A particle in a wavy disc with the harmonics 2, 3 and 5

A hard wall follows (0.8ρ cos t, ρ sin t), with ρ = 1 + 0.15 cos 2t + 0.05 cos 3t + 0.05 cos 5t. Bound the lowest eigenvalue λ of the continuum −∇² inside.

Bounds, including those on the sums u and v, are rounded outwards (lower ones down, upper ones up). Percentages come from the printed bounds.

The area is 0.811π, so Faber–Krahn gives λ ≥ 7.130. In polar coordinates, these two sums solve −∇²ψ = k²ψ exactly, for k = 2.64 and 2.75:

u = J₀(2.64r) + 0.03 J₁(2.64r) cos θ + 0.07 J₂(2.64r) cos 2θ + 0.37 J₃(2.64r) cos 3θ − 0.27 J₄(2.64r) cos 4θ + 2.2 J₅(2.64r) cos 5θ
v = J₀(2.75r) + 0.12 J₂(2.75r) cos 2θ + 0.33 J₃(2.75r) cos 3θ − 0.34 J₄(2.75r) cos 4θ + 1.7 J₅(2.75r) cos 5θ

Along the part of the wall that symmetry doesn't repeat, with each term rounded to four decimals and left out if that gives zero:

t | r, θ | u on the wall | v on the wall
0° | 1.000, 0.0° | −0.1154 + 0.0138 + 0.0324 + 0.0898 − 0.0238 + 0.0546 = 0.0514 | −0.1641 + 0.0569 + 0.0869 − 0.0343 + 0.0504 = −0.0042
15° | 0.960, 18.5° | −0.0655 + 0.0139 + 0.0252 + 0.0467 − 0.0057 − 0.0021 = 0.0125 | −0.1156 + 0.0444 + 0.0453 − 0.0082 − 0.0019 = −0.0360
30° | 0.881, 35.8° | 0.0410 + 0.0130 + 0.0092 − 0.0205 + 0.0125 − 0.0311 = 0.0241 | −0.0100 + 0.0164 − 0.0200 + 0.0181 − 0.0289 = −0.0244
45° | 0.842, 51.3° | 0.0984 + 0.0104 − 0.0061 − 0.0552 + 0.0120 − 0.0058 = 0.0537 | 0.0479 − 0.0110 − 0.0541 + 0.0174 − 0.0054 = −0.0052
60° | 0.859, 65.2° | 0.0737 + 0.0069 − 0.0185 − 0.0620 + 0.0023 + 0.0229 = 0.0253 | 0.0230 − 0.0330 − 0.0607 + 0.0033 + 0.0213 = −0.0461
75° | 0.872, 77.9° | 0.0540 + 0.0034 − 0.0265 − 0.0395 − 0.0100 + 0.0258 = 0.0072 | 0.0031 − 0.0472 − 0.0387 − 0.0145 + 0.0240 = −0.0733
90° | 0.850, 90.0° | 0.0860 − 0.0282 − 0.0138 = 0.0440 | 0.0354 − 0.0505 − 0.0200 = −0.0351
105° | 0.847, 102.1° | 0.0908 − 0.0035 − 0.0257 + 0.0369 − 0.0090 − 0.0225 = 0.0670 | 0.0402 − 0.0459 + 0.0362 − 0.0131 − 0.0210 = −0.0036
120° | 0.906, 114.8° | 0.0064 − 0.0066 − 0.0195 + 0.0701 + 0.0027 − 0.0292 = 0.0239 | −0.0445 − 0.0346 + 0.0684 + 0.0040 − 0.0271 = −0.0338
135° | 0.970, 128.7° | −0.0776 − 0.0090 − 0.0070 + 0.0757 + 0.0195 + 0.0110 = 0.0126 | −0.1274 − 0.0123 + 0.0735 + 0.0280 + 0.0101 = −0.0281
150° | 0.955, 144.2° | −0.0595 − 0.0120 + 0.0099 + 0.0245 + 0.0164 + 0.0446 = 0.0239 | −0.1097 + 0.0175 + 0.0238 + 0.0237 + 0.0413 = −0.0034
165° | 0.881, 161.5° | 0.0410 − 0.0152 + 0.0234 − 0.0387 − 0.0043 + 0.0014 = 0.0076 | −0.0099 + 0.0416 − 0.0378 − 0.0062 + 0.0013 = −0.0110
180° | 0.840, 180.0° | 0.1006 − 0.0166 + 0.0279 − 0.0612 − 0.0132 − 0.0250 = 0.0125 | 0.0502 + 0.0499 − 0.0600 − 0.0192 − 0.0232 = −0.0023

A fine grid with a bound on the second derivative proves u ≥ 0.0056 and v ≤ −0.0023 on the whole wall. As v(0) = 1, a nodal domain of v lies inside, so λ ≤ 2.75² = 7.5625. If u were negative somewhere inside, that nodal domain would have the level 2.64², and so by Faber–Krahn an area of at least 0.8297π. The area 0.811π is too small. So u is positive, and by Barta λ ≥ 2.64² = 6.9696, which falls short of the first bound. Linear programs for the coefficients, which must leave a margin for the gaps in the grid, give:

highest order | lower | upper | gap/upper | time
0 | 5.78 | 8.20 | 30% | 0.2 s
1 | 5.95 | 8.19 | 27% | 0.4 s
2 | 6.30 | 8.19 | 23% | 0.4 s
4 | 6.78 | 7.71 | 12% | 0.4 s
7 | 7.14 | 7.45 | 4.2% | 0.7 s
11 | 7.260 | 7.323 | 0.86% | 0.9 s
17 | 7.283 | 7.300 | 0.23% | 1.4 s

The best lower bound, 7.283, beats Faber–Krahn by 2.1%.